The second [3,1]F° level of four electrons on a many-valley donor of charge 6, by projecting the repulsion

In an isotropic effective-mass model, four electrons with spin and valley labels are bound to a fixed charge Z = 6. In the continuum and in effective hartree, H = Σᵢ(pᵢ²/2 − 6/rᵢ) + Σᵢ<ⱼ 1/rᵢⱼ. The sector [3,1]F° has an orbital function of Young symmetry [3,1] (three electrons can share an orbital, but not four), L = 3 and odd parity, with multiplets at E₁ ≤ E₂ ≤ …. Enclose E₂.

Bounds and ranges are rounded outwards (lower ends down, upper ends up), with the blocks' levels rounded down. The shares kept and each step's gap come from the printed numbers.

Without repulsion the orbitals lie at −18/n², and [3,1]F° begins with 1s³4f at −55.125; 1s³5f at −54.72; 1s³6f at −54.5. So E₂ ≥ −54.72. As Z → ∞ the second level becomes 1s³5f. The hydrogenic Slater integrals of 1s³5f, in units of Z, are F⁰ = 5/8 for 1s²; F⁰ = 0.04000, G³ = 1.160×10⁻⁵ for 1s5f.

For a projector P on pair functions, Cauchy–Schwarz gives 1/r₁₂ ≥ P(P r₁₂ P)⁻¹P (Bazley). With a single function this replaces ⟨1/r₁₂⟩ by 1/⟨r₁₂⟩. At Z = 6 the six pairs of 1s³5f [3,1]F° are:
pair | number | ⟨1/r₁₂⟩ | ⟨r₁₂⟩ | share kept
1s² [2]S | 3 | F⁰ = 3.750 | 0.3646 | 73%
1s5f [1,1]F° | 2 | F⁰ − G³/7 = 0.2400 | 5.257 | 79%
1s5f [2]F° | 1 | F⁰ + G³/7 = 0.2400 | 5.257 | 79%
Summed over pairs, that keeps 8.80 of a repulsion of 12.0.

Let P cover all pairs from 1s, 4f–5f, so that an electron outside this set feels no repulsion. Lower all omitted orbitals of each l to the first of them, written for instance ≥6f (Fox). This comparison Hamiltonian splits into blocks. The inner block, with all four in the set, has 32 states, starting at −46.048 and −45.693. The others have infinitely degenerate levels. Here are the lowest few, one for each symmetry of the core, which is named by its largest component:
1s³ [3]S + ≥6f: −45.772 − 18/36 ≥ −46.272
1s² [2]S + ≥2p, ≥3d: −33.258 − 18/4 − 18/9 ≥ −39.758
The first undercuts −45.693, so E₂ ≥ −46.272.

Next we add hydrogenic shells or compact orbitals r^(l+j) exp(−12r), j = 0, 1, …, whose one-electron levels are also replaced by lower bounds. Compact (1,1) means one s and one p in all. At each step E₂ lies above the lesser of the two block columns, and below full CI in the same orbitals, all verified in interval arithmetic. Gaps are relative to 10.996, the best CI energy's rise above −54.72, and times leave out the integrals and the other moves.
step | added | states | inner block's second level | lowest other block | CI | gap | seconds | other moves tried, and their gaps
1 | 1s, 4f–5f | 32 | −45.693 | [3]S + ≥6f at −46.272 | −42.480 | 34% | 0.1 | –
2 | compact (1,1) | 132 | −44.403 | [3]S + ≥6f at −44.981 | −42.776 | 20% | 0.08 | 6f–7f: 28%
3 | compact (2,2,1) | 978 | −43.876 | [3]S + ≥6f at −44.454 | −43.107 | 12% | 0.6 | 6f–7f: 14%
4 | 6f–7f | 3560 | −44.134 | [3]S + ≥8f at −44.236 | −43.555 | 6.2% | 1.1 | compact (3,3,2,1): 9.5%
5 | compact (3,3,2,1) | 14252 | −43.956 | [3]S + ≥8f at −44.057 | −43.678 | 3.4% | 3.0 | 8f–9f: 5.3%
6 | compact (5,4,3,2) | 42678 | −43.888 | [3]S + ≥8f at −43.989 | −43.724 | 2.4% | 22 | 8f–9f: 2.5%
Step 4 moves the limiting block's ≥6f to ≥8f, worth 18(1/36 − 1/64) = 0.219, and the bound, now set by [3]S + ≥8f, gains 0.218. The block [3]S + ≥8f still limits the last step. Further shells weren't added, within the limits set on the ladder. Thus −43.989 ≤ E₂ ≤ −43.724, from step 6.

These diagnostics are uncertified, and use unrounded values. The last CI state's repulsion of 10.0 comes mainly from the pair symmetries below. The fourth column is the share that the projection misses in each step's own CI state. The last is how far the second inner level, whichever state that then is, falls if this symmetry's repulsion is dropped.
symmetry | pairs | repulsion | missed at steps 1–6 | fall
[2]S | 3.00 | 9.66 | 27%, 6.6%, 2.9%, 2.9%, 2.0%, 1.6% | 10.3
[1,1]F° | 2.00 | 0.250 | 16%, 16%, 16%, 0.24%, 0.25%, 0.25% | 0.325
[2]F° | 1.00 | 0.125 | 16%, 16%, 16%, 0.24%, 0.25%, 0.26% | 0.141
In all 0.15 is missed, 99% of it in [2]S pairs, against a last gap of 0.265 that includes a drop of 0.101 to the block [3]S + ≥8f. Traces aside, the CI state (in brackets, the inner block's) has 2.997 (2.997) s, 0.003 (0.002) p and 1.000 (1.000) f electrons, and in unscreened orbitals it includes 58% (56%) 1s³6f, 24% (26%) 1s³7f and 14% (13%) 1s³4f.

The [3,1]F° continuum starts at the lowest [3]S level of three electrons, which a separate calculation puts in [−43.56, −43.55]. So E₂ is bound by 0.16 to 0.44. Step 6's other eigenvalues put E₁ in [−43.990, −43.826]. With the inner block's next level in place of its second, the best step gives only E₃ ≥ −43.989, which proves no gap above E₂.

Beyond first order, Δ = E₂ + (38/25)Z² − 1.99500Z lies in [−1.239, −0.974]. Projection and CI at other charges give:
Z = 4 (1s, 4f–7f + 14 compact): E₂ in [−17.510, −17.284], Δ in [−1.170, −0.944]
Z = 10 (1s, 4f–7f + 14 compact): E₂ in [−133.341, −133.024], Δ in [−1.291, −0.974]